Spectral gap of a quantum graph with 14 vertices and 18 wires

The wires are CE, DF, EK, FG, FJ, GL, HM of length 1; AB, AJ, BD of length 2; AD, BC, CF, EH, GJ, HI, IJ, IN of length 4. The Hamiltonian is −d²/dx², with ψ continuous and outgoing slopes that add up to zero at each vertex, so λ₁ = 0. Bound the gap λ₂. How far does it fall when a wire is cut at its midpoint?

Bounds are rounded outwards (lower ones down, upper ones up). Percentages and ratios come from the printed bounds.

Cutting EK, GL, HM or IN disconnects the graph, so rearrangement compares it only with an interval of the same length 45 (Nicaise): λ₂ ≥ π²/2025 ≥ 0.00487.

From above, take ψ linear on each wire, with A = −5, B = −5, C = −2, D = −5, E = 0, F = −4, G = −4, H = 7, I = 8, J = −3, K = 0, L = −5, M = 7, N = 12.

wire | ℓ | ∫ψ′² | ∫ψ | ∫ψ²
AB | 2 | 0 | −10 | 50
AD | 4 | 0 | −20 | 100
AJ | 2 | 2 | −8 | 98/3
BC | 4 | 9/4 | −14 | 52
BD | 2 | 0 | −10 | 50
CE | 1 | 4 | −1 | 4/3
CF | 4 | 1 | −12 | 112/3
DF | 1 | 1 | −9/2 | 61/3
EH | 4 | 49/4 | 14 | 196/3
EK | 1 | 0 | 0 | 0
FG | 1 | 0 | −4 | 16
FJ | 1 | 1 | −7/2 | 37/3
GJ | 4 | 1/4 | −14 | 148/3
GL | 1 | 1 | −9/2 | 61/3
HI | 4 | 1/4 | 30 | 676/3
HM | 1 | 0 | 7 | 49
IJ | 4 | 121/4 | 10 | 196/3
IN | 4 | 4 | 40 | 1216/3
all | 45 | 237/4 | −9/2 | 1252

With its mean removed, λ₂ ≤ (237/4)/(1252 − (−9/2)²/45) = 1185/25031 ≤ 0.04735.

On all such functions, ∫ψ′² − 0.045∫ψ² has the diagonal (1.13, 1.13, 1.365, 1.645, 2.16, 3.145, 2.16, 1.365, 0.57, 1.835, 0.985, 0.985, 0.985, 0.19) and the off-diagonals −1.0075 for ℓ = 1, −0.515 for ℓ = 2 and −0.28 for ℓ = 4. Of its pivots 1.13, 0.895, 1.28, 1.08, 1.34, 1.96, 1.64, 1.30, 0.510, −0.258, 0.761, 0.831, 0.134, 0.012, one is negative, so these functions' gap exceeds 0.045. The rest of a general ψ vanishes at the vertices, adds its energy without a cross term, and costs at least π²/16. By Cauchy–Schwarz, 1/λ₂ ≤ 1/0.045 + 16/π², so λ₂ ≥ 0.04194. Dividing the wires into equal elements, the same two arguments give:

length | nodes | lower | upper | width/upper | time
1 | 41 | 0.04420 | 0.04441 | 0.47% | 2 ms
1/2 | 86 | 0.044232 | 0.044282 | 0.11% | 5 ms
1/4 | 176 | 0.044238 | 0.044252 | 0.032% | 20 ms
1/8 | 356 | 0.0442403 | 0.0442436 | 0.0075% | 0.1 s

On a wire of length ℓ, a solution of energy k² is fixed by its end values, which allows an exact count. The number of levels below k² is Σ⌊kℓ/π⌋ plus the number of negative Gaussian pivots of the vertex matrix with diagonal Σ cot kℓ and off-diagonals −1/sin kℓ.

Here every kℓ is below π, so only the pivots count.

k | pivots, A to N | count
0.21033 | 5.36, 4.25, 6.05, 5.12, 6.35, 9.24, 7.78, 6.17, 2.39, −1.44, 3.34, 3.83, 0.606, 0.00010 | 1
0.21034 | 5.36, 4.25, 6.05, 5.12, 6.35, 9.24, 7.78, 6.17, 2.39, −1.44, 3.34, 3.83, 0.605, −8.9×10⁻⁵ | 2

The count alone gives 0.0442387 ≤ λ₂ ≤ 0.0442430, and its lower bound is 9.1 times the first one. The elements' best lower bound is sharper, so in all 0.0442403 ≤ λ₂ ≤ 0.0442430.

A cut only removes a constraint, so it cannot raise λ₂. The same count is repeated for each wire that lies on a loop.

cut | trial ψ at its vertices | new λ₂ ≥ | new λ₂ ≤ | change of midpoint
IJ | 8, −3 | 0.013117 | 0.013118 | −70%
EH | 0, 7 | 0.019851 | 0.019852 | −55%
BC | −5, −2 | 0.036723 | 0.036724 | −17%
AJ | −5, −3 | 0.040506 | 0.040507 | −8.4%
CE | −2, 0 | 0.015391 | 0.015393 | −65%
CF | −2, −4 | 0.038104 | 0.038105 | −14%
DF | −5, −4 | 0.041471 | 0.041472 | −6.3%
FJ | −4, −3 | 0.041361 | 0.041362 | −6.5%
GJ | −4, −3 | 0.043631 | 0.043632 | −1.4%
HI | 7, 8 | 0.023669 | 0.023670 | −46%
AB | −5, −5 | 0.044240 | 0.044242 | unresolved
AD | −5, −5 | 0.044240 | 0.044241 | unresolved
BD | −5, −5 | 0.044239 | 0.044240 | −0.005%
FG | −4, −4 | 0.043337 | 0.043338 | −2.0%

Among these, the largest fall is 70%, for IJ.